Extended Bose–Hubbard model on the square brush at filling 1

Each site of the infinite square brush (a square lattice of A sites, each with one B site hanging from it) holds any number of bosons, n = b†b. An A site (1/2 of all) has 4 square bonds and 1 pendant bond, and a B site has 1 pendant bond.
H = −Σ_square K_ij − Σ_pendant K_ij + 10 Σ_square n_i n_j + 10 Σ_pendant n_i n_j + Σ u_i, with K_ij = b_i†b_j + h.c. and u = 15n(n − 1).
Bound e, the lowest energy per site at mean density ⟨n⟩ = 1.

Bounds and percentage ranges are rounded outwards (lower ends down, upper ends up). Gaps and other percentages come from the printed numbers.

Anderson's bound writes H as a sum of overlapping cluster Hamiltonians h, each at least its lowest level. A chemical potential handles the density: replacing u by v = u − 29.5n shifts e by −29.5. Each h conserves N = Σ n, so small N can be diagonalized (levels at or near the minimum are rounded down, to certified floors). For the tail of large N, h is bounded by a sum of one-site floors, since ±K_ij ≤ n_i + n_j, and n_i n_j ≥ 0.
A square bond has h = −K₁₂ + 10n₁n₂ + 0.2(v₁ + v₂). On |1, 1⟩, |2, 0⟩ (symmetrized) it is [−1.8, −2; −2, −5.8]. For N = 0…5 the lowest levels are 0, −6.9001, −6.628, −0.164, 12.055, 30.186. For whole n the floor is 3n² − 9.9n ≥ 8n − 26.7 on each end, so h ≥ 8N − 53.4, which is at least −5.4 from N = 6 on.
A pendant bond, from A to B, has h = −K₁₂ + 10n₁n₂ + 0.2v₁ + v₂. On |0, 2⟩, |1, 1⟩, |2, 0⟩ it is [−29, −√2, 0; −√2, −25.4, −√2; 0, −√2, −5.8]. For N = 0…5 the lowest levels are 0, −29.5423, −29.498, −17.276, −0.588, 21.505. For whole n the floor is 3n² − 9.9n ≥ 10n − 32.7 on A and 15n² − 45.5n ≥ 10n − 51 on B, so h ≥ 10N − 83.7, which is at least −23.7 from N = 6 on.
So e ≥ 29.5 − 6.9001 + 1/2 × (−29.5423) ≥ 7.828.

Trial states bound e from above. The best Gutzwiller product of one-site states that was found has a cell of 4 sites. On-site energy 7.5, neighbours' interaction 2.5 and hopping 0 give, allowing 0.001 for rounding errors, e ≤ 10.001. Products of clusters of 2 sites, holding all the pendant bonds, give 9.926. Those of 4 sites, holding 1/4 of the square bonds and all the pendant bonds, give 9.919.

In the table, a cluster's bonds first have equal weights within a class, each with its share of its ends. Then each u, n, K_ij and n_i n_j gets its own weight. The chemical potential is optimized for every entry. Sectors up to the listed N (lower for a row's smaller clusters) are certified one by one, on symmetric states, which hold the lowest level by Perron–Frobenius. A star is all the bonds at one site. Gaps from the reweighted bounds to 9.919 are relative to T = 0.162, the size of the hopping energy in the cluster product.
clusters | sites | N ≤ | states in the largest sector | e ≥ (equal) | e ≥ (reweighted) | gap | seconds
bonds | 2, 2 | 24 | 25 | 7.843 | 8.270 | 1018% | 0.2
4-rings + pendant bonds | 4, 2 | 12 | 72 | 8.552 | 9.070 | 524% | 0.1
stars | 6 | 22 | 5774 | 8.803 | 9.834 | 52% | 2
two 4-rings on one bond + pendant bonds | 6, 2 | 22 | 20384 | 8.657 | 9.198 | 445% | 10

Once averaged over the lattice's symmetries, a state has the same ⟨n⟩, ⟨u⟩ and ⟨K⟩ throughout each class, and reweighting exploits that. The optimum of the equally weighted stars has these uncertified averages:
part | averages | its best share of the class's u or K
α: 1 A site of degree 5 | ⟨n⟩ = 0.03, ⟨u⟩ = 0.005 | 0.66
β: 4 A sites of degree 1 | ⟨n⟩ = 1.11, ⟨u⟩ = 3.27 | 0.34
γ: 1 B site of degree 1 | ⟨n⟩ = 1.54, ⟨u⟩ = 16.18 | 1.00
4 square bonds α–β | ⟨K⟩ = 0.21 | 1.00
1 pendant bond α–γ | ⟨K⟩ = 0.36 | 1.00
After reweighting, ⟨u⟩ = 0.08 on A sites, ⟨u⟩ = 14.98 on B sites, ⟨K⟩ = 0.09 on square bonds and ⟨K⟩ = 0.49 on pendant bonds. Leaving the weights of n or of u unoptimized gives 8.903 or 9.832. With all weights free, also making equivalent sites agree on every P(n) up to n = 4 adds nothing visible. At the reweighted optimum (9.834) the 6-site cluster has N = 2 and 6 with weights 0.50 and 0.49 (other N have weight 0.01). Thus 9.834 ≤ e ≤ 9.919, and the Gutzwiller bound is too high by 50% to 104% of T.

With the hopping scaled by s, using reweighted stars:
s | e ≥ | Gutzwiller e ≤ | its largest |⟨b⟩|
1/4 | 9.989 | 10.001 | 0
1/2 | 9.958 | 10.001 | 0
3/4 | 9.907 | 10.001 | 0
5/4 | 9.740 | 10.001 | 0
3/2 | 9.624 | 10.001 | <0.01
2 | 9.312 | 9.997 | 0.27
As e is concave in s, the true hopping energy at s = 1 is at least (9.624 − 9.919)/0.5 = −0.59 and at most (9.919 − 9.989)/0.75 < −0.093.